The magnetization curve of a spin-(1, ½, 5/2, ½) Heisenberg strip with four sites, one triangle and one square per cell

Each cell n ∈ ℤ has spins aₙ, bₙ, cₙ and dₙ of lengths 1, ½, 5/2 and ½ (ħ = 1), and

H = H₀ − h Sᶻ_total, with H₀ = Σₙ [aₙ·bₙ + aₙ·cₙ + aₙ·dₙ + dₙ·aₙ₊₁ + bₙ·cₙ + cₙ·aₙ₊₁].

Bound M, the ground state's Sᶻ per cell, for h ≥ 0.

Bounds on energies, M and h are rounded outwards (lower ones down, upper ones up). Widths come from the printed bounds.

Let e(h) be the ground-state energy per cell. At h = 5.25, the translates of

K = a₁·b₁ + a₁·c₁ + a₁·d₁ + d₁·a₂ + b₁·c₁ + c₁·a₂ − 3 aᶻ₁ − 2.25 aᶻ₂ − 5.25 bᶻ₁ − 5.25 cᶻ₁ − 5.25 dᶻ₁

add up to H. The lowest sectors of K begin at −19.4311 for total Sᶻ = 3/2 (31 states), −19.427 for 5/2 (23), −18.921 for 7/2 (13) and −17.782 for 9/2 (5). So e(5.25) ≥ −19.432.

Below, L ≤ e comes in the same way from clusters of up to eight spins, with optimized weights. These are separate certificates, which are not printed, and L(5.25) = −19.413 improves on the bound from K. A matrix-product state with ⟨H₀⟩ ≤ ε and magnetization m (both rounded safely) gives e ≤ U = ε − hm, rounded up. Reversing all spins shows that M ≥ 0 for h > 0. A ground state at h is a trial state at h′, so (h′ − h)M ≤ U(h) − L(h′), and the best h′ on each side gives the last column. A cluster certificate proves M = 4.5 for h > 8.483.

h | ε | m | U | L | proved M
0 | −8.0912 | 1.5 | −8.0912 | −8.186 | within ±1.57
0.75 | −8.0912 | 1.5 | −9.2162 | −9.306 | 1.37 to 1.63
1.5 | −8.0912 | 1.5 | −10.3412 | −10.433 | 1.43 to 2.14
2.25 | −6.2203 | 2.5 | −11.8453 | −11.944 | 1.88 to 2.53
3 | −6.2203 | 2.5 | −13.7203 | −13.801 | 2.36 to 2.54
3.75 | −6.2203 | 2.5 | −15.5953 | −15.669 | 2.43 to 2.55
4.5 | −6.2203 | 2.5 | −17.4703 | −17.542 | 2.45 to 2.60
5.25 | −6.2203 | 2.5 | −19.3453 | −19.413 | 2.46 to 2.90
6 | −3.6987 | 2.9459 | −21.3741 | −21.515 | 2.61 to 3.34
6.75 | −0.975 | 3.3732 | −23.7441 | −23.874 | 2.97 to 3.69
7.5 | 1.9219 | 3.7795 | −26.4243 | −26.507 | 3.40 to 4.10
8.25 | 5.3621 | 4.2157 | −29.4174 | −29.492 | 3.88 to 4.45
9 | 7.75 | 4.5 | −32.75 | −32.75 | 4.5

The trial energy −8.0912 − 1.5h exceeds L(0) by at most 0.0948 and L(1.5) by at most 0.0918, so 1.5 − 0.0948/h ≤ M ≤ 1.5 + 0.0918/(1.5 − h) in between. For 0.375 ≤ h ≤ 1.125, this keeps M within 1.24 to 1.75, where 3/2 is 1/3 of saturation. The trial state at h = 0 has, averaged over n, ⟨aᶻₙ⟩ = −0.803, ⟨bᶻₙ⟩ = −0.350, ⟨cᶻₙ⟩ = 2.190, ⟨dᶻₙ⟩ = 0.463, ⟨aₙ·bₙ⟩ = 0.413, ⟨aₙ·cₙ⟩ = −2.739, ⟨aₙ·dₙ⟩ = −0.584, ⟨dₙ·aₙ₊₁⟩ = −0.584, ⟨bₙ·cₙ⟩ = −1.726 and ⟨cₙ·aₙ₊₁⟩ = −2.873.

The trial energy −6.2203 − 2.5h exceeds L(2.25) by at most 0.0987 and L(5.25) by at most 0.0677, so 2.5 − 0.0987/(h − 2.25) ≤ M ≤ 2.5 + 0.0677/(5.25 − h) in between. For 3 ≤ h ≤ 4.5, this keeps M within 2.36 to 2.60, where 5/2 is 5/9 of saturation. The trial state at h = 2.25 has, averaged over n, ⟨aᶻₙ⟩ = −0.838, ⟨bᶻₙ⟩ = 0.486, ⟨cᶻₙ⟩ = 2.374, ⟨dᶻₙ⟩ = 0.477, ⟨aₙ·bₙ⟩ = −0.566, ⟨aₙ·cₙ⟩ = −2.815, ⟨aₙ·dₙ⟩ = −0.564, ⟨dₙ·aₙ₊₁⟩ = −0.564, ⟨bₙ·cₙ⟩ = 1.185 and ⟨cₙ·aₙ₊₁⟩ = −2.896.

At h = 3.75, the rows 2.25 and 5.25 give (−11.944 + 15.5953)/1.5 ≤ M ≤ (−15.5953 + 19.413)/1.5. That interval depends on the cluster (a run of sites in the order a₁, b₁, c₁, d₁, a₂, …) as follows. The row a₁…a₂ beats the −19.432 of K on the same cluster, because K has simple weights in place of the optimal ones.

best of up to three clusters of each length, by the sum of both L | L(2.25) | L(5.25) | M(3.75) | width, as a part of saturation | time
a₁…a₂ | −12.34 | −19.431 | 2.17 to 2.56 | 8.7% | 0.07 s
d₁…a₃ | −12.304 | −19.431 | 2.19 to 2.56 | 8.2% | 0.2 s
a₁…c₂ | −11.992 | −19.413 | 2.40 to 2.55 | 3.3% | 0.8 s
first table (up to 8 spins) | −11.944 | −19.413 | 2.43 to 2.55 | 2.7% | 1 s

The rounded table can't prove an exactly flat plateau, but it limits how wide one can be. A state of magnetization M has ⟨H₀⟩ ≥ L + hM for every row of the first table. To be a ground state it must lie at or below every trial energy, which is possible only between the fields listed here for chosen values of M.

M | ⟨H₀⟩ ≥ | lowest h | highest h
1/2 | −8.186 | 0 | (−8.0912 + 8.186)/(1.5 − 0.5) ≤ 0.10
3/2 | −8.181 | 0 | (−6.2203 + 8.181)/(2.5 − 1.5) ≤ 1.97
5/2 | −6.288 | (−6.288 + 8.0912)/(2.5 − 1.5) ≥ 1.80 | (−3.6987 + 6.288)/(2.9459 − 2.5) ≤ 5.81
7/2 | −0.249 | (−0.249 + 3.6987)/(3.5 − 2.9459) ≥ 6.22 | (1.9219 + 0.249)/(3.7795 − 3.5) ≤ 7.77